# Selected configuration interaction with a rigorous bound on everything left out: 5 electrons in 4 orbitals of the methylthiyl radical with its C–H5 bond stretched to 1.30 Å

The methylthiyl radical (CH₃S, SMILES C[S]), with its C–H5 bond stretched from 1.09 to 1.30 Å. Its heavy atoms lie in the xy plane. We keep 5 electrons in 4 localized ROHF/cc-pVDZ orbitals of the doublet, and freeze the other 20. Filled in the mean field: 1 = p(S), 2 = σ(C–H5). Half filled: 3 = pz(S). Empty: 4 = σ*(C–H5). The exchange integrals (pq|pq) listed below are rounded up, to keep the repulsion positive.

H = Σ h_pq E_pq + ½ Σ (pq|rs) (E_pq E_rs − δ_qr E_ps), where E_pq = a†_p↑ a_q↑ + a†_p↓ a_q↓. It is defined by these rounded integrals, in units of 10 millihartree, with h_pq = h_qp and (pq|rs) = (qp|rs) = (rs|pq). Any others are zero.
h11 = −170, h22 = −190, h33 = −169, h44 = −128, h12 = 6, h24 = −8
(11|11) = 47, (11|22) = 23, (11|33) = 42, (11|44) = 23, (22|22) = 62, (22|33) = 23, (22|44) = 58, (33|33) = 47, (33|44) = 23, (44|44) = 59
(12|12) = 1, (13|13) = 3, (14|14) = 1, (24|24) = 16
(11|12) = −1, (11|14) = 2, (11|24) = 3, (22|12) = 1, (22|14) = −3, (33|12) = −1, (33|14) = 2, (33|24) = 3, (44|12) = 1, (44|14) = −3
(12|24) = −1, (14|24) = 1

Proved bounds are rounded outwards, and the gaps between them come from the printed numbers. Means, estimates and other approximate numbers below are rounded one at a time, so a list of them can miss its exact total in the last digit, and one that shows as zero may just be small.

Let E be the lowest energy of 5 electrons with total spin 1/2. Diagonalizing H among a few configurations gives an upper bound, and second-order perturbation theory estimates what the others add. The aim is to turn that estimate into a lower bound, without using any matrix element between two of the others. Write n1 = E_11, T12 = E_12 + E_21 and so on.

## A cheap bound that depends only on the occupations

Let δn = n − (2, 2, 1, 0), and let X_pq be δn_p for p = q and T_pq for p < q. Let W = ½ Σ (pq|rs) X_pq X_rs, summed over p ≤ q and r ≤ s. Then H − W is a one-electron operator, which is h plus the mean field's Hartree potential, less its Hartree energy and the self-interaction ½ Σ (pr|rq) E_pq:
H − W = −581.5 − 14 δn1 − 36.5 δn2 − 17 δn3 + 19 δn4 + 4.5 T12 + T14 + T24
Completing the square on each T in W leaves a screened repulsion between the δn alone. Rounded, with its diagonal lowered until an exact Cholesky factorization shows that W − W′ is a sum of squares, it is
W′ = 20.5 δn1² + 25 δn2² + 20.5 δn3² + 23.5 δn4² + 30 δn1 δn2 + 37 δn1 δn3 + 30 δn1 δn4 + 30 δn2 δn3 + 47 δn2 δn4 + 30 δn3 δn4
Squaring a_p ± a_q and its adjoint shows that ±T_pq is at most n_p + n_q, at most 4 − n_p − n_q, and so at most 2. Bound each T in H − W by the first of these if the mean field puts fewer than two electrons in p and q, by the second if it puts more, and otherwise by 2. Then H ≥ M, where
M = −585.5 − 9.5 δn1 − 32 δn2 − 17 δn3 + 19 δn4 + W′

From here on, write the occupations in a row, and measure energies from that of the mean-field determinant 2210, which is −563. M is −22.5 there, so it is a poor bound by itself. But it is positive for most occupations, and only two of the 16 ways to occupy the orbitals with this spin have M ≤ 0:
2210: −22.5, 1220: −26

## Completing the square on the coupling

Let P project on some chosen occupations, with all their spin couplings, and Q on the rest. Take an energy L below the M of all the rest, and let D = Q (M − L) Q and C = Q H P. Then
H − L = (D + C)† D⁻¹ (D + C) + Q (H − M) Q + [P (H − L) P − C† D⁻¹ C].
The first two terms are nonnegative, so E ≥ L whenever the small matrix in brackets is. That matrix is second-order perturbation theory, with M in its denominators in place of the true energies. In each round below, the matrix in brackets was checked to be positive in exact arithmetic, and the upper bound, which is the lowest eigenvalue of PHP rounded up, was checked too. We stop if the two bounds differ by less than 1 millihartree plus 12% of the upper bound's size. Start with P as the occupations just listed.

## Round 1

P has two states. The upper bound is 0.00, and the highest L that works is −3.08. The lowest eigenvector x of the matrix in brackets has its main weights of about 1.00 on 2210.
For the main occupations outside P, the table shows the length v of the part of Hx that has them, the mean energy H̄ of that part, and how much it lowers the energy of x in perturbation theory and in the bound. The table has up to ten of them, those for which its last column is largest.

| occupations | v | H̄ | M | v²/(H̄ − L) | v²/(M − L) |
| --- | --- | --- | --- | --- | --- |
| 2111 | 1.41 | 74.0 | 30 | 0.03 | 0.06 |
| 2012 | 16.00 | 121.0 | 85.5 | 2.06 | 2.89 |
| 1211 | 1.41 | 56.5 | 20 | 0.03 | 0.09 |
| 1112 | 1.41 | 115.5 | 72.5 | 0.02 | 0.03 |
| 0212 | 1.00 | 171.0 | 90.5 | 0.01 | 0.01 |

Summed over everything outside P, with unrounded values, the energy of x is lowered by about 2.15 in perturbation theory and by 3.07 in the bound.
In the table, the difference is largest for 2012, so move that into P.

## Round 2

P has three states. The upper bound is −2.07, and the highest L that works is −2.67. The lowest eigenvector x of the matrix in brackets has its main weights of about 1.00 on 1220.
So L is now limited by a state that is unlike the mean field. What lowers it most is its coupling to 1022, whose M is 84.67 above L.

| occupations | v | H̄ | M | v²/(H̄ − L) | v²/(M − L) |
| --- | --- | --- | --- | --- | --- |
| 2120 | 4.00 | 42.0 | 8 | 0.36 | 1.50 |
| 2021 | 1.00 | 104.0 | 63.5 | 0.01 | 0.02 |
| 1121 | 1.41 | 76.0 | 26.5 | 0.03 | 0.07 |
| 1022 | 16.00 | 123.0 | 82 | 2.04 | 3.02 |
| 0221 | 1.00 | 64.0 | 20.5 | 0.01 | 0.04 |
| 0122 | 1.00 | 123.0 | 73 | 0.01 | 0.01 |

Summed over everything outside P, with unrounded values, the energy of x is lowered by about 2.45 in perturbation theory and by 4.66 in the bound.
In the table, the difference is largest for 2120 and 1022, so move those into P.

## Round 3

P has five states. The upper bound is −2.07, and the highest L that works is −2.32. The lowest eigenvector x of the matrix in brackets has its main weights of about 0.98 on 2210 and 0.02 on 2012.

Summed over everything outside P, with unrounded values, the energy of x is lowered by about 0.11 in perturbation theory and by 0.24 in the bound.
The two bounds are now close, so stop here.

## Result

So −565.32 ≤ E ≤ −565.07 is proved for this Hamiltonian. The window is 0.25 wide (about 2.5 millihartree), against the 2.07 by which the upper bound lies below the mean-field determinant. Diagonalizing in floating point gives E ≈ −565.19, which isn't part of the proof.

# The same method for two Be–H σ bonds and one empty orbital of beryllium dihydride with its H2–Be–H3 angle at 75°

Beryllium dihydride (BeH₂, SMILES [BeH2]), with its H2–Be–H3 angle set to 75°. Bond lengths in Å: Be–H2, Be–H3 1.28. We keep 4 electrons in 5 localized RHF/def2-SVP orbitals, and freeze the other 2. Filled in the mean field: 1 = σ(Be–H2), 2 = σ(Be–H3). Empty: 3 = p(Be), 4 = σ*(Be–H2), 5 = σ*(Be–H3). The exchange integrals (pq|pq) listed below are rounded up, to keep the repulsion positive.

H = Σ h_pq E_pq + ½ Σ (pq|rs) (E_pq E_rs − δ_qr E_ps), where E_pq = a†_p↑ a_q↑ + a†_p↓ a_q↓. It is defined by these rounded integrals, in millihartree, with h_pq = h_qp and (pq|rs) = (qp|rs) = (rs|pq). Any others are zero.
h11 = −1593, h22 = −1593, h33 = −1139, h44 = −903, h55 = −903, h12 = −147, h14 = 102, h15 = −44, h24 = −44, h25 = 102, h45 = 89
(11|11) = 552, (11|22) = 311, (11|33) = 325, (11|44) = 511, (11|55) = 308, (22|22) = 552, (22|33) = 325, (22|44) = 308, (22|55) = 511, (33|33) = 365, (33|44) = 326, (33|55) = 326, (44|44) = 510, (44|55) = 307, (55|55) = 510
(12|12) = 11, (13|13) = 25, (14|14) = 125, (15|15) = 9, (23|23) = 25, (24|24) = 9, (25|25) = 125, (34|34) = 29, (35|35) = 29, (45|45) = 11
(11|12) = 20, (11|14) = −104, (11|15) = 19, (11|24) = 8, (11|25) = 4, (11|45) = 16, (22|12) = 20, (22|14) = 4, (22|15) = 8, (22|24) = 19, (22|25) = −104, (22|45) = 16, (33|12) = 8, (33|14) = 27, (33|15) = 8, (33|24) = 8, (33|25) = 27, (33|45) = 12, (44|12) = 15, (44|14) = −109, (44|15) = 12, (44|24) = 5, (44|25) = 11, (44|45) = 14, (55|12) = 15, (55|14) = 11, (55|15) = 5, (55|24) = 12, (55|25) = −109, (55|45) = 14
(12|14) = −9, (12|15) = 7, (12|24) = 7, (12|25) = −9, (12|45) = 7, (13|23) = 12, (13|34) = 24, (13|35) = 15, (14|15) = −7, (14|24) = −3, (14|25) = 14, (14|45) = −8, (15|24) = 6, (15|25) = −3, (15|45) = 8, (23|34) = 15, (23|35) = 24, (24|25) = −7, (24|45) = 8, (25|45) = −8, (34|35) = 19

Let E be the lowest energy of 4 electrons with total spin 0.

## A cheap bound that depends only on the occupations

Let δn = n − (2, 2, 0, 0, 0), and let X_pq be δn_p for p = q and T_pq for p < q. Let W = ½ Σ (pq|rs) X_pq X_rs, summed over p ≤ q and r ≤ s. Then H − W is a one-electron operator, which is h plus the mean field's Hartree potential, less its Hartree energy and the self-interaction ½ Σ (pr|rq) E_pq:
H − W = −4364 − 228 δn1 − 228 δn2 − 75.5 δn3 + 393 δn4 + 393 δn5 − 90 T12 − 11 T14 − T15 − T24 − 11 T25 + 136.5 T45
Completing the square on each T in W leaves a screened repulsion between the δn alone. Rounded, with its diagonal lowered until an exact Cholesky factorization shows that W − W′ is a sum of squares, it is
W′ = 217 δn1² + 217 δn2² + 163 δn3² + 197 δn4² + 197 δn5² + 317 δn1 δn2 + 326 δn1 δn3 + 401 δn1 δn4 + 322 δn1 δn5 + 326 δn2 δn3 + 322 δn2 δn4 + 401 δn2 δn5 + 327 δn3 δn4 + 327 δn3 δn5 + 324 δn4 δn5
Squaring a_p ± a_q and its adjoint shows that ±T_pq is at most n_p + n_q, at most 4 − n_p − n_q, and so at most 2. Bound each T in H − W by the first of these if the mean field puts fewer than two electrons in p and q, by the second if it puts more, and otherwise by 2. Then H ≥ M, where
M = −4412 − 138 δn1 − 138 δn2 − 75.5 δn3 + 256.5 δn4 + 256.5 δn5 + W′

From here on, write the occupations in a row, and measure energies from that of the mean-field determinant 22000, which is −4046. M is −366 there, so it is a poor bound by itself. But it is positive for most occupations, and only six of the 45 ways to occupy the orbitals with this spin have M ≤ 0:
22000: −366, 21100: −249.5, 20200: −25, 12100: −249.5, 11200: −142, 02200: −25

## Completing the square on the coupling

In each round below, the matrix in brackets was checked to be positive in exact arithmetic, and the upper bound, which is the lowest eigenvalue of PHP rounded up, was checked too. Start with P as the occupations just listed.

## Round 1

P has six states. The upper bound is −1.7, and the highest L that works is −61.3. The lowest eigenvector x of the matrix in brackets has its main weights of about 1.00 on 22000.

| occupations | v | H̄ | M | v²/(H̄ − L) | v²/(M − L) |
| --- | --- | --- | --- | --- | --- |
| 21001 | 2.5 | 770 | 41.5 | 0.0 | 0.1 |
| 20020 | 8.4 | 1910 | 791 | 0.0 | 0.1 |
| 20011 | 10.4 | 1428 | 563 | 0.1 | 0.2 |
| 20002 | 124.3 | 1330 | 475 | 11.1 | 28.8 |
| 12010 | 2.5 | 770 | 41.5 | 0.0 | 0.1 |
| 11011 | 23.8 | 1464 | 446 | 0.4 | 1.1 |
| 10201 | 4.5 | 1202 | 295.5 | 0.0 | 0.1 |
| 02020 | 124.3 | 1330 | 475 | 11.1 | 28.8 |
| 02011 | 10.4 | 1428 | 563 | 0.1 | 0.2 |
| 02002 | 8.4 | 1910 | 791 | 0.0 | 0.1 |

Summed over everything outside P, with unrounded values, the energy of x is lowered by about 22.9 in perturbation theory and by 59.7 in the bound.
In the table, the difference is largest for 20002 and 02020, so move those into P.

## Round 2

P has eight states. The upper bound is −24.4, and the highest L that works is −30.6. The lowest eigenvector x of the matrix in brackets has its main weights of about 0.98 on 22000.

| occupations | v | H̄ | M | v²/(H̄ − L) | v²/(M − L) |
| --- | --- | --- | --- | --- | --- |
| 21001 | 1.9 | 770 | 41.5 | 0.0 | 0.1 |
| 20011 | 31.2 | 1428 | 563 | 0.7 | 1.6 |
| 12010 | 1.9 | 770 | 41.5 | 0.0 | 0.1 |
| 11020 | 18.8 | 1390 | 516 | 0.2 | 0.6 |
| 11011 | 20.8 | 1390 | 446 | 0.3 | 0.9 |
| 11002 | 18.8 | 1390 | 516 | 0.2 | 0.6 |
| 10201 | 7.9 | 1202 | 295.5 | 0.1 | 0.2 |
| 02011 | 31.2 | 1428 | 563 | 0.7 | 1.6 |
| 01210 | 7.9 | 1202 | 295.5 | 0.1 | 0.2 |
| 00022 | 25.8 | 2660 | 1304 | 0.2 | 0.5 |

Summed over everything outside P, with unrounded values, the energy of x is lowered by about 2.6 in perturbation theory and by 6.7 in the bound.
In the table, the difference is largest for 20011, 11020, 11011, 11002, 02011 and 00022, so move those into P.

## Round 3

P has 15 states. The upper bound is −27.0, and the highest L that works is −28.0. The lowest eigenvector x of the matrix in brackets has its main weights of about 0.98 on 22000.

Summed over everything outside P, with unrounded values, the energy of x is lowered by about 0.4 in perturbation theory and by 1.1 in the bound.
The two bounds are now close, so stop here.

## Result

So −4074.0 ≤ E ≤ −4073.0 is proved for this Hamiltonian. The window is 1.0 millihartree wide, against the 27 by which the upper bound lies below the mean-field determinant. Diagonalizing in floating point gives E ≈ −4073.3, which isn't part of the proof.

# The same method for two Be–H σ bonds and one empty orbital of beryllium dihydride with its H2–Be–H3 angle at 135°

Beryllium dihydride (BeH₂, SMILES [BeH2]), with its H2–Be–H3 angle set to 135°. Bond lengths in Å: Be–H2, Be–H3 1.28. We keep 4 electrons in 5 localized RHF/def2-SVP orbitals, and freeze the other 2. Filled in the mean field: 1 = σ(Be–H2), 2 = σ(Be–H3). Empty: 3 = p(Be), 4 = σ*(Be–H2), 5 = σ*(Be–H3). The exchange integrals (pq|pq) listed below are rounded up, to keep the repulsion positive.

H = Σ h_pq E_pq + ½ Σ (pq|rs) (E_pq E_rs − δ_qr E_ps), where E_pq = a†_p↑ a_q↑ + a†_p↓ a_q↓. It is defined by these rounded integrals, in millihartree, with h_pq = h_qp and (pq|rs) = (qp|rs) = (rs|pq). Any others are zero.
h11 = −1545, h22 = −1545, h33 = −1139, h44 = −861, h55 = −861, h12 = −25, h14 = 53, h15 = −14, h24 = −14, h25 = 53, h45 = −98
(11|11) = 571, (11|22) = 254, (11|33) = 327, (11|44) = 515, (11|55) = 274, (22|22) = 571, (22|33) = 327, (22|44) = 274, (22|55) = 515, (33|33) = 365, (33|44) = 326, (33|55) = 326, (44|44) = 502, (44|55) = 287, (55|55) = 502
(12|12) = 3, (13|13) = 28, (14|14) = 121, (15|15) = 11, (23|23) = 28, (24|24) = 11, (25|25) = 121, (34|34) = 30, (35|35) = 30, (45|45) = 12
(11|12) = −5, (11|14) = −109, (11|15) = −20, (11|24) = 20, (11|25) = 30, (11|45) = 2, (22|12) = −5, (22|14) = 30, (22|15) = 20, (22|24) = −20, (22|25) = −109, (22|45) = 2, (33|12) = 4, (33|14) = 28, (33|15) = 3, (33|24) = 3, (33|25) = 28, (33|45) = 2, (44|12) = −5, (44|14) = −107, (44|15) = −14, (44|24) = 15, (44|25) = 28, (55|12) = −5, (55|14) = 28, (55|15) = 15, (55|24) = −14, (55|25) = −107
(12|14) = 6, (12|15) = 3, (12|24) = 3, (12|25) = 6, (12|45) = 3, (13|23) = 14, (13|34) = 26, (13|35) = 15, (14|15) = 4, (14|24) = −7, (14|25) = 3, (14|45) = −5, (15|24) = 2, (15|25) = −7, (15|45) = 8, (23|34) = 15, (23|35) = 26, (24|25) = 4, (24|45) = 8, (25|45) = −5, (34|35) = 17

Let E be the lowest energy of 4 electrons with total spin 0.

## A cheap bound that depends only on the occupations

Let δn = n − (2, 2, 0, 0, 0), and let X_pq be δn_p for p = q and T_pq for p < q. Let W = ½ Σ (pq|rs) X_pq X_rs, summed over p ≤ q and r ≤ s. Then H − W is a one-electron operator, which is h plus the mean field's Hartree potential, less its Hartree energy and the self-interaction ½ Σ (pr|rq) E_pq:
H − W = −4348 − 262 δn1 − 262 δn2 − 71.5 δn3 + 379 δn4 + 379 δn5 − 40 T12 − 15.5 T14 − 19.5 T15 − 19.5 T24 − 15.5 T25 − 102.5 T45
Completing the square on each T in W leaves a screened repulsion between the δn alone. Rounded, with its diagonal lowered until an exact Cholesky factorization shows that W − W′ is a sum of squares, it is
W′ = 208 δn1² + 208 δn2² + 174.5 δn3² + 188 δn4² + 188 δn5² + 356 δn1 δn2 + 345 δn1 δn3 + 381 δn1 δn4 + 355 δn1 δn5 + 345 δn2 δn3 + 355 δn2 δn4 + 381 δn2 δn5 + 343 δn3 δn4 + 343 δn3 δn5 + 350 δn4 δn5
Squaring a_p ± a_q and its adjoint shows that ±T_pq is at most n_p + n_q, at most 4 − n_p − n_q, and so at most 2. Bound each T in H − W by the first of these if the mean field puts fewer than two electrons in p and q, by the second if it puts more, and otherwise by 2. Then H ≥ M, where
M = −4488 − 222 δn1 − 222 δn2 − 71.5 δn3 + 276.5 δn4 + 276.5 δn5 + W′

From here on, write the occupations in a row, and measure energies from that of the mean-field determinant 22000, which is −4028. M is −460 there, so it is a poor bound by itself. But it is positive for most occupations, and only six of the 45 ways to occupy the orbitals with this spin have M ≤ 0:
22000: −460, 21100: −272, 20200: −9, 12100: −272, 11200: −69, 02200: −9

## Completing the square on the coupling

In each round below, the matrix in brackets was checked to be positive in exact arithmetic, and the upper bound, which is the lowest eigenvalue of PHP rounded up, was checked too. Start with P as the occupations just listed.

## Round 1

P has six states. The upper bound is −2.3, and the highest L that works is −48.0. The lowest eigenvector x of the matrix in brackets has its main weights of about 1.00 on 22000.

| occupations | v | H̄ | M | v²/(H̄ − L) | v²/(M − L) |
| --- | --- | --- | --- | --- | --- |
| 20020 | 10.3 | 2107 | 701 | 0.0 | 0.1 |
| 20011 | 5.1 | 1532 | 623 | 0.0 | 0.0 |
| 20002 | 120.1 | 1363 | 597 | 10.2 | 22.4 |
| 11020 | 11.0 | 1421 | 589 | 0.1 | 0.2 |
| 11002 | 11.0 | 1421 | 589 | 0.1 | 0.2 |
| 10201 | 5.5 | 1242 | 476.5 | 0.0 | 0.1 |
| 02020 | 120.1 | 1363 | 597 | 10.2 | 22.4 |
| 02011 | 5.1 | 1532 | 623 | 0.0 | 0.0 |
| 02002 | 10.3 | 2107 | 701 | 0.0 | 0.1 |
| 01210 | 5.5 | 1242 | 476.5 | 0.0 | 0.1 |

Summed over everything outside P, with unrounded values, the energy of x is lowered by about 20.8 in perturbation theory and by 45.7 in the bound.
In the table, the difference is largest for 20002 and 02020, so move those into P.

## Round 2

P has eight states. The upper bound is −23.1, and the highest L that works is −25.6. The lowest eigenvector x of the matrix in brackets has its main weights of about 0.98 on 22000.

Summed over everything outside P, with unrounded values, the energy of x is lowered by about 1.1 in perturbation theory and by 2.6 in the bound.
The two bounds are now close, so stop here.

## Result

So −4053.6 ≤ E ≤ −4051.1 is proved for this Hamiltonian. The window is 2.5 millihartree wide, against the 23.1 by which the upper bound lies below the mean-field determinant. Diagonalizing in floating point gives E ≈ −4052.2, which isn't part of the proof.

# The same method for two Be–H σ bonds and one empty orbital of beryllium dihydride with its H2–Be–H3 angle at 180°

Beryllium dihydride (BeH₂, SMILES [BeH2]), with its H2–Be–H3 angle set to 180°. Bond lengths in Å: Be–H2, Be–H3 1.28. We keep 4 electrons in 5 localized RHF/def2-SVP orbitals, and freeze the other 2. Filled in the mean field: 1 = σ(Be–H2), 2 = σ(Be–H3). Empty: 3 = p(Be), 4 = σ*(Be–H2), 5 = σ*(Be–H3). The exchange integrals (pq|pq) listed below are rounded up, to keep the repulsion positive.

H = Σ h_pq E_pq + ½ Σ (pq|rs) (E_pq E_rs − δ_qr E_ps), where E_pq = a†_p↑ a_q↑ + a†_p↓ a_q↓. It is defined by these rounded integrals, in units of 5 millihartree, with h_pq = h_qp and (pq|rs) = (qp|rs) = (rs|pq). Any others are zero.
h11 = −307, h22 = −307, h33 = −228, h44 = −162, h55 = −162, h12 = −1, h14 = 10, h25 = 10, h45 = −38
(11|11) = 115, (11|22) = 48, (11|33) = 66, (11|44) = 106, (11|55) = 52, (22|22) = 115, (22|33) = 66, (22|44) = 52, (22|55) = 106, (33|33) = 73, (33|44) = 66, (33|55) = 66, (44|44) = 106, (44|55) = 55, (55|55) = 106
(12|12) = 1, (13|13) = 6, (14|14) = 25, (15|15) = 2, (23|23) = 6, (24|24) = 2, (25|25) = 25, (34|34) = 6, (35|35) = 6, (45|45) = 2
(11|12) = −2, (11|14) = −22, (11|15) = −5, (11|24) = 3, (11|25) = 6, (11|45) = −3, (22|12) = −2, (22|14) = 6, (22|15) = 3, (22|24) = −5, (22|25) = −22, (22|45) = −3, (33|12) = 1, (33|14) = 6, (33|25) = 6, (44|12) = −1, (44|14) = −23, (44|15) = −3, (44|24) = 3, (44|25) = 6, (44|45) = −3, (55|12) = −1, (55|14) = 6, (55|15) = 3, (55|24) = −3, (55|25) = −23, (55|45) = −3
(12|14) = 2, (12|25) = 2, (13|23) = 3, (13|34) = 5, (13|35) = 3, (14|15) = 1, (14|24) = −1, (14|25) = 1, (14|45) = 1, (15|25) = −1, (23|34) = 3, (23|35) = 5, (24|25) = 1, (25|45) = 1, (34|35) = 3

Let E be the lowest energy of 4 electrons with total spin 0.

## A cheap bound that depends only on the occupations

Let δn = n − (2, 2, 0, 0, 0), and let X_pq be δn_p for p = q and T_pq for p < q. Let W = ½ Σ (pq|rs) X_pq X_rs, summed over p ≤ q and r ≤ s. Then H − W is a one-electron operator, which is h plus the mean field's Hartree potential, less its Hartree energy and the self-interaction ½ Σ (pr|rq) E_pq:
H − W = −874 − 55.5 δn1 − 55.5 δn2 − 12.5 δn3 + 83.5 δn4 + 83.5 δn5 − 7.5 T12 − 2 T14 − 6 T15 − 6 T24 − 2 T25 − 49.5 T45
Completing the square on each T in W leaves a screened repulsion between the δn alone. Rounded, with its diagonal lowered until an exact Cholesky factorization shows that W − W′ is a sum of squares, it is
W′ = 39 δn1² + 39 δn2² + 34 δn3² + 37.5 δn4² + 37.5 δn5² + 63 δn1 δn2 + 69 δn1 δn3 + 76 δn1 δn4 + 66 δn1 δn5 + 69 δn2 δn3 + 66 δn2 δn4 + 76 δn2 δn5 + 69 δn3 δn4 + 69 δn3 δn5 + 68 δn4 δn5
Squaring a_p ± a_q and its adjoint shows that ±T_pq is at most n_p + n_q, at most 4 − n_p − n_q, and so at most 2. Bound each T in H − W by the first of these if the mean field puts fewer than two electrons in p and q, by the second if it puts more, and otherwise by 2. Then H ≥ M, where
M = −906 − 48 δn1 − 48 δn2 − 12.5 δn3 + 34 δn4 + 34 δn5 + W′

From here on, write the occupations in a row, and measure energies from that of the mean-field determinant 22000, which is −808. M is −98 there, so it is a poor bound by itself. But it is positive for most occupations, and only ten of the 45 ways to occupy the orbitals with this spin have M ≤ 0:
22000: −98, 21100: −58.5, 21010: −5.5, 21001: −15.5, 20200: −11, 12100: −58.5, 12010: −15.5, 12001: −5.5, 11200: −26, 02200: −11

## Completing the square on the coupling

In each round below, the matrix in brackets was checked to be positive in exact arithmetic, and the upper bound, which is the lowest eigenvalue of PHP rounded up, was checked too. Start with P as the occupations just listed.

## Round 1

P has ten states. The upper bound is −0.57, and the highest L that works is −15.58. The lowest eigenvector x of the matrix in brackets has its main weights of about 1.00 on 22000.

| occupations | v | H̄ | M | v²/(H̄ − L) | v²/(M − L) |
| --- | --- | --- | --- | --- | --- |
| 20020 | 2.02 | 465.0 | 108 | 0.01 | 0.03 |
| 20011 | 1.76 | 331.0 | 81 | 0.01 | 0.03 |
| 20002 | 24.81 | 295.0 | 68 | 1.98 | 7.36 |
| 11020 | 2.12 | 314.0 | 73 | 0.01 | 0.05 |
| 11011 | 2.06 | 332.0 | 66 | 0.01 | 0.05 |
| 11002 | 2.12 | 314.0 | 73 | 0.01 | 0.05 |
| 10201 | 1.21 | 262.0 | 55.5 | 0.01 | 0.02 |
| 02020 | 24.81 | 295.0 | 68 | 1.98 | 7.36 |
| 02011 | 1.76 | 331.0 | 81 | 0.01 | 0.03 |
| 02002 | 2.02 | 465.0 | 108 | 0.01 | 0.03 |

Summed over everything outside P, with unrounded values, the energy of x is lowered by about 4.05 in perturbation theory and by 15.06 in the bound.
In the table, the difference is largest for 20002 and 02020, so move those into P.

## Round 2

P has twelve states. The upper bound is −4.66, and the highest L that works is −6.77. The lowest eigenvector x of the matrix in brackets has its main weights of about 0.97 on 22000.

| occupations | v | H̄ | M | v²/(H̄ − L) | v²/(M − L) |
| --- | --- | --- | --- | --- | --- |
| 20020 | 1.85 | 465.0 | 108 | 0.01 | 0.03 |
| 20011 | 9.73 | 331.0 | 81 | 0.28 | 1.08 |
| 11020 | 3.46 | 314.0 | 73 | 0.04 | 0.15 |
| 11011 | 1.89 | 317.2 | 66 | 0.01 | 0.05 |
| 11002 | 3.46 | 314.0 | 73 | 0.04 | 0.15 |
| 10201 | 2.14 | 262.0 | 55.5 | 0.02 | 0.07 |
| 02011 | 9.73 | 331.0 | 81 | 0.28 | 1.08 |
| 02002 | 1.85 | 465.0 | 108 | 0.01 | 0.03 |
| 01210 | 2.14 | 262.0 | 55.5 | 0.02 | 0.07 |
| 00022 | 5.44 | 588.0 | 230 | 0.05 | 0.12 |

Summed over everything outside P, with unrounded values, the energy of x is lowered by about 0.76 in perturbation theory and by 2.87 in the bound.
In the table, the difference is largest for 20011 and 02011, so move those into P.

## Round 3

P has 14 states. The upper bound is −4.98, and the highest L that works is −5.68. The lowest eigenvector x of the matrix in brackets has its main weights of about 0.98 on 22000.

Summed over everything outside P, with unrounded values, the energy of x is lowered by about 0.22 in perturbation theory and by 0.84 in the bound.
The two bounds are now close, so stop here.

## Result

So −813.68 ≤ E ≤ −812.98 is proved for this Hamiltonian. The window is 0.70 wide (about 3.5 millihartree), against the 4.98 by which the upper bound lies below the mean-field determinant. Diagonalizing in floating point gives E ≈ −813.16, which isn't part of the proof.